Ising model on the ABC-stacked triangular lattice, with J₁, J₂, J₄, J₅ and J₆

The infinite ABC-stacked triangular lattice consists of the integer points (x, y, z) with x − y ≡ z mod 3, with metric R² = x² + xy + y² + 4z². Each site has a spin σ = ±1, and H = Σ J σᵢσⱼ, counting each pair once, with couplings labelled by symmetry class.

class | R² | example | pairs per site
1 | 3 | (0,0,0) to (1,1,0) | 3
2 | 5 | (0,0,0) to (1,0,1) | 3
4 | 9 | (0,0,0) to (3,0,0) | 3
5 | 11 | (0,0,0) to (2,1,1) | 6
6 | 12 | (0,0,0) to (2,2,0) | 3

Bound the ground-state energy per site, E₀, for (J₁, J₂, J₄, J₅, J₆) = (3, 2, −1, −2, 1), (−8, 2, 5, −2, 2), (6, −1, 4, 1, 3), (4, 3, 2, −1, 3) and (8, 2, 6, 1, 4).

With spatial averages C = ⟨σᵢσⱼ⟩, the energy per site is E = 3J₁C₁ + 3J₂C₂ + 3J₄C₄ + 6J₅C₅ + 3J₆C₆. An inequality that holds in every state of a small cluster can be averaged over all the cluster's symmetry images. That makes it a linear constraint on these moments in any configuration, periodic or not. Below, a, b, c, … are the values on a cluster's sites, in order, and brackets give the classes of their pairs. Each step adds a constraint that the last optimum violates, and minimizes E again. The steps were picked from a wider search, with the final certificate known.

For (3, 2, −1, −2, 1), E = 9C₁ + 6C₂ − 3C₄ − 12C₅ + 3C₆. Term by term, E ≥ −33 at the moments (C₁, C₂, C₄, C₅, C₆) = (−1, −1, 1, 1, −1).
On the triangle a (0,0,0), b (−1,2,0), c (2,1,1) [ab in class 1; ac, bc in 5], ⟨(a+b−c)²⟩ = 3 + 2C₁ − 4C₅ ≥ 1, as the sum is odd, so L₁ = 1 + C₁ − 2C₅ ≥ 0. It was −2 at the last optimum; now linear programming gives E ≥ −21 at (−1, −1, 1, 0, −1).
On the triangle a (0,0,0), b (1,1,0), c (1,0,1) [ab in 1; ac, bc in 2], (a+b+c)² ≥ 1 gives L₂ = 1 + C₁ + 2C₂ ≥ 0. It was −2; now E ≥ −15 at (−1, 0, 1, 0, −1).
On (4,−2,0), (0,0,0), (2,2,0) [all pairs in class 6], (a+b+c)² ≥ 1 gives L₃ = 1 + 3C₆ ≥ 0. It was −2; now E ≥ −13 at (−1, 0, 1, 0, −1/3).
On (2,−1,0), (0,0,0), (1,1,0) [all pairs in class 1], (a+b+c)² ≥ 1 gives L₄ = 1 + 3C₁ ≥ 0. It was −2, but (−1/3, −1/3, 1, 1/3, −1/3) still reaches −13.
On (0,0,0), (0,3,0), (1,0,1) [ac in 2; ab in 4; bc in 5], (a−b+c)² ≥ 1 gives L₅ = 1 + C₂ − C₄ − C₅ ≥ 0. It was −2/3; now E ≥ −11 at (−1/3, −1/3, 1/3, 1/3, −1/3).
The certificate is E + 11 = (9/2)L₁ + (3/2)L₂ + L₃ + L₄ + 3L₅, in which no term is negative. From above, a search of periodic cells suggests σ = −1 only where y + 2z ≡ 0, 1 mod 4 (4-site cell). Per cell 8 of 12, 8 of 12, 4 of 12, 8 of 24 and 8 of 12 pairs are antiparallel, which matches the optimum, so E₀ = −11.
Relative to the ordering energy (a uniformly random configuration’s energy minus this one’s), 11, the gap went 200%, 91%, 36%, 18%, 18%, 0, and dropping one constraint reopens it to 55% (L₁), 18% (L₂), 18% (L₃), 18% (L₄) or 18% (L₅). For general couplings the multipliers are (3J₄ − 6J₅)/2 on L₁, (3J₂ + 3J₄)/2 on L₂, J₆ on L₃, (2J₁ − J₂ − 2J₄ + 2J₅)/2 on L₄ and −3J₄ on L₅. Varying J₅ alone, the proof holds for −3 ≤ J₅ ≤ −1/2.

For (−8, 2, 5, −2, 2), E = −24C₁ + 6C₂ + 15C₄ − 12C₅ + 6C₆. With L₁ to L₅, E ≥ −59 at (1, −1, −1, 1, −1/3).
On (0,0,0), (3,0,0), (1,1,0) [ac, bc in 1; ab in 4], (a+b−c)² ≥ 1 gives L₆ = 1 − 2C₁ + C₄ ≥ 0. It was −2; now E ≥ −27 at (1/3, −2/3, −1/3, 2/3, −1/3).
On (−2,1,0), (0,3,0), (1,0,1) [ac, bc in 5; ab in 6], (a+b−c)² ≥ 1 gives L₇ = 1 − 2C₅ + C₆ ≥ 0. It was −2/3; now E ≥ −24 at (0, −1/2, −1, 1/2, 0).
On (0,0,0), (3,0,0), (0,3,0) [all pairs in class 4], (a+b+c)² ≥ 1 gives L₈ = 1 + 3C₄ ≥ 0. It was −2; now E ≥ −23 at (1/3, −2/3, −1/3, 2/3, 1/3).
On (0,0,0), (1,1,0), (0,−1,1) [ab in 1; ac in 2; bc in 5], (a−b+c)² ≥ 1 gives L₉ = 1 − C₁ + C₂ − C₅ ≥ 0. It was −2/3; now E ≥ −21 at (1/3, −1/3, −1/3, 1/3, −1/3).
The certificate is E + 21 = L₃ + 9L₆ + 3L₇ + 2L₈ + 6L₉. Take σ = −1 only where x − y ≡ 0, 1 mod 4 (4-site cell). Per cell 4 of 12, 8 of 12, 8 of 12, 8 of 24 and 8 of 12 pairs are antiparallel, which matches the optimum, so E₀ = −21.
Relative to the ordering energy, 21, the gap went 181%, 29%, 14%, 9.5%, 0, and dropping one constraint reopens it to 9.5% (L₃), 57% (L₆), 9.5% (L₇), 14% (L₈) or 9.5% (L₉). For general couplings the multipliers are (J₂ + 2J₅ + 2J₆)/2 on L₃, (−3J₁ − 3J₂)/2 on L₆, (−3J₂ − 6J₅)/2 on L₇, (J₁ + J₂ + 2J₄)/2 on L₈ and 3J₂ on L₉. Varying J₅ alone, the proof holds for −3 ≤ J₅ ≤ −1. Above −1 the structure is beaten by σ = −1 only where x + 2y + z ≡ 0, 1 mod 4 (4-site cell), with moments (1/3, −2/3, −1/3, 0, −1/3).

For (6, −1, 4, 1, 3), E = 18C₁ − 3C₂ + 12C₄ + 6C₅ + 9C₆. With L₁ to L₉, E ≥ −22 at (−1/3, 1, −1/3, −1, −1/3).
On the sites of L₇, (a+b+c)² ≥ 1 gives L₁₀ = 1 + 2C₅ + C₆ ≥ 0. It was −4/3; now E ≥ −18 at (−1/3, 1, −1/3, −1/3, −1/3).
On the sites of L₂, (a+b−c)² ≥ 1 gives L₁₁ = 1 + C₁ − 2C₂ ≥ 0. It was −4/3; now E ≥ −16 at (−1/3, 1/3, −1/3, −1/3, −1/3).
On the centred hexagon a (2,−1,0), b (0,0,0), c (3,0,0), d (1,1,0), e (−1,2,0), f (2,2,0), g (0,3,0) [ab, ac, ad, bd, be, cd, cf, de, df, dg, eg, fg in 1; ae, af, bc, bg, cg, ef in 4; ag, bf, ce in 6], ⟨(a+b+c+d+e+f+g)²⟩ = 7 + 24C₁ + 12C₄ + 6C₆ ≥ 1, so L₁₂ = 1 + 4C₁ + 2C₄ + C₆ ≥ 0. It was −4/3; now E ≥ −21/2 at (0, 1/2, −1/3, −1/3, −1/3).
The certificate is E + 21/2 = (5/8)L₃ + (5/4)L₈ + 3L₁₀ + (3/2)L₁₁ + (33/8)L₁₂. Take σ = −1 only where x − 3y − z ≡ 0, 1, 3, 6 mod 8 (8-site cell). Per cell 12 of 24, 6 of 24, 16 of 24, 32 of 48 and 16 of 24 pairs are antiparallel, which matches the optimum, so E₀ = −21/2.
Relative to the ordering energy, 21/2, the gap went 110%, 71%, 52%, 0, and dropping one constraint reopens it to 12% (L₃), 12% (L₈), 38% (L₁₀), 14% (L₁₁) or 52% (L₁₂). The simpler choice of σ = −1 only where y ≡ 0, 1 mod 4 (4-site cell) has moments (−1/3, 1/3, 1/3, −1/3, −1/3), so the certificate's nonzero term is L₈ = 2, and it lies (5/4)·2 = 5/2 above the lower bound.

For (4, 3, 2, −1, 3), E = 12C₁ + 9C₂ + 6C₄ − 6C₅ + 9C₆. With L₁ to L₁₂, E ≥ −23/2 at (0, −1/2, −1/3, 1/3, −1/3).
The certificate is E + 23/2 = (9/2)L₂ + (11/8)L₃ + 3L₇ + (3/4)L₈ + (15/8)L₁₂. Take σ = −1 only where 4x + 3y − z ≡ 0, 1, 2, 3 mod 8 (8-site cell). Per cell 12 of 24, 18 of 24, 16 of 24, 16 of 48 and 16 of 24 pairs are antiparallel, which matches the optimum, so E₀ = −23/2.
Relative to the ordering energy, 23/2, dropping one constraint reopens the gap to 28% (L₂), 24% (L₃), 8.7% (L₇), 4.3% (L₈) or 22% (L₁₂). As C₅ = 1/3 + (1/6)L₃ − (1/2)L₇, any configuration within ε of E₀ has 1/3 − (1/6)ε ≤ C₅ ≤ 1/3 + (4/33)ε.

For (8, 2, 6, 1, 4), E = 24C₁ + 6C₂ + 18C₄ + 6C₅ + 12C₆. With L₁ to L₁₂, E ≥ −15 at (0, −1/2, −1/3, −1/3, −1/3).
On a (2,−1,0), b (0,0,0), c (2,2,0), d (0,3,0), e (1,0,1) [ab, cd in 1; ae, be in 2; ac, bd in 4; ce, de in 5; ad, bc in 6], ⟨(a+b+c+d+e)²⟩ = 5 + 4C₁ + 4C₂ + 4C₄ + 4C₅ + 4C₆ ≥ 1, so L₁₃ = 1 + C₁ + C₂ + C₄ + C₅ + C₆ ≥ 0. It was −1/2; now E ≥ −12 at (0, −1/2, −1/3, 1/6, −1/3).
The certificate is E + 12 = (1/2)L₃ + L₈ + (9/2)L₁₂ + 6L₁₃. Take σ = −1 only where 3x − y ≡ 0, 1, 2, 3 mod 8 (8-site cell). Per cell 12 of 24, 16 of 24, 16 of 24, 24 of 48 and 16 of 24 pairs are antiparallel, and the moments are (0, −1/3, −1/3, 0, −1/3), so E₀ = −12.
Relative to the ordering energy, 12, the gap went 25%, 0, and dropping one constraint reopens it to 8.3% (L₃), 8.3% (L₈), 50% (L₁₂) or 25% (L₁₃). The simpler choice of σ = −1 only where 2x − 5y + 4z ≡ 0, 3, 9 mod 18 (6-site cell) has moments (−1/9, −1/9, −1/3, −1/3, 1/9), so the certificate's nonzero terms are L₃ = 4/3 and L₁₃ = 2/9, and it lies (1/2)·(4/3) + 6·(2/9) = 2 above the lower bound.

The searches whose results were kept took 0.04 s, with candidate clusters and inequalities already listed.